Quantum energy of scalar vibrations on the honeycomb lattice with second neighbours at T = 1/2

The infinite honeycomb lattice with second neighbours has sites A and B in each cell (r₁,r₂). With a bare letter meaning cell 0, the bonds of type 1 are the translates of A–B, A–B(−1,0) and A–B(0,−1); those of type 2 are the translates of A–A(1,0), A–A(0,1), A–A(1,−1), B–B(1,0), B–B(0,1) and B–B(1,−1). Each site has one displacement u, with mass 2 on A and 1 on B. Bonds have energy ½κ(u − u′)², with κ = 2 on type 1 and 1 on type 2. With ħ and Boltzmann's constant 1, bound W, the excess of the quantum over the classical mean energy per mode.

Bounds are rounded outwards (lower ones down, upper ones up), and the gaps between them come from the printed numbers.

W is the mean of g = T(y coth y − 1), y = √x, over the eigenvalues x = ω² of D, the matrix of force constants with each row divided by the mass of its site. As a sum of 2Tx/(x + ν²) over Matsubara frequencies ν, g(x) has derivatives of alternating sign. The absolute entries of D map the site weights (1, 3) to (18, 60), at most 20 times as much, so x ≤ 20.

Site A has three springs of 2 to mass 1 and six springs of 1 to mass 2, so Dᵢᵢ = 6 and (D²)ᵢᵢ = 6² + 3×2 + 6×1/4 = 87/2.
Site B has three springs of 2 to mass 2 and six springs of 1 to mass 1, so Dᵢᵢ = 12 and (D²)ᵢᵢ = 12² + 3×2 + 6×1 = 156.

For k = 0, 1, …, the moments mₖ = ⟨xᵏ⟩ begin 1, 9, 399/4, 4887/4, 252765/16, 421353/2, 45798015/16, 157450959/4. The means of (20 − x)xᵏ begin 11, 321/4, 3093/4, 138195/16, 421119/4, 21618465/16.

A Gauss, Radau or Lobatto rule replaces the spectrum by a few weighted nodes with the same moments up to order K, fixing none, one or both ends of x's range as nodes. The others are the roots of a polynomial that is orthogonal under the weight which vanishes at those ends. The rule integrates a Hermite interpolant of g, whose remainder has one sign, so rules with a node at 0 give lower bounds and the others upper bounds.
K = 1: Lobatto gives (11/20) g(0) + (9/20) g(20), so W ≥ 0.781.
   Gauss gives g(9), so W ≤ 1.008.
K = 2: Radau gives (25/133) g(0) + (108/133) g(133/12), so W ≥ 0.949.
   Radau gives (484/559) g(321/44) + (75/559) g(20) ≈ 0.747 + 0.233, so W ≤ 0.980.
K = 3: Lobatto gives 0.1336 g(0) + 0.8035675 g(1031/107) + 0.0628607 g(20) ≈ 0 + 0.850429 + 0.109167, so W ≥ 0.9595.
   Gauss, from the roots of 100x² − 1728x + 5577, gives 0.45857 g(4.2949) + 0.541426 g(12.9851) ≈ 0.26119 + 0.70624, so W ≤ 0.9675.
K = 4: Radau, from the roots of 7436x² − 144432x + 591351, gives 0.056149 g(0) + 0.49355 g(5.866) + 0.45030 g(13.558) ≈ 0 + 0.3604 + 0.6049, so W ≥ 0.9653.
   Radau, from the roots of 44068x² − 703056x + 2031333, gives 0.3945 g(3.789) + 0.58771 g(12.165) + 0.01780 g(20) ≈ 0.2027 + 0.7330 + 0.0309, so W ≤ 0.9666.
K = 5: Lobatto, from the roots of x² − 18.588723x + 71.483399, gives 0.047439229 g(0) + 0.46213324 g(5.434082) + 0.48497394 g(13.15464) + 0.0054535959 g(20) ≈ 0 + 0.31785 + 0.63824 + 0.00947, so W ≥ 0.96556.
   Gauss, from the roots of 44272x³ − 1035964x² + 6562956x − 9818511, gives 0.1784 g(2.171) + 0.42749 g(7.3719) + 0.39412 g(13.857) ≈ 0.05680 + 0.37171 + 0.53735, so W ≤ 0.96586.

Gaps are relative to the last row's midpoint, W ≈ 0.966.
K | W ≥ | W ≤ | gap/W
6 | 0.965738 | 0.965802 | 0.0066%
7 | 0.965754 | 0.965770 | 0.0017%
8 | 0.9657643 | 0.9657676 | 0.00034%
9 | 0.96576499 | 0.96576572 | 7.6×10⁻⁵%
These rules and 20 exact moments took 0.06 s. The Wigner–Kirkwood series begins 3/2 − 133/120 + 181/140 − 5617/3360 ≈ 0.01280, with growing terms from the second on. At K = 8, knowing only x ≤ 40 gives W ≤ 0.9657686, and having no ceiling W ≤ 0.9657699, which multiply the gap by 1.3 and 1.7.

The derivatives of √x and ln x alternate too, so the K = 9 rules put the zero-point energy per mode at 1.4402 ≤ ⟨ω⟩/2 ≤ 1.4434. For the classical free energy T⟨ln(ω/T)⟩ they give only the upper bound 0.8498, since the lower rule has a node at ω = 0.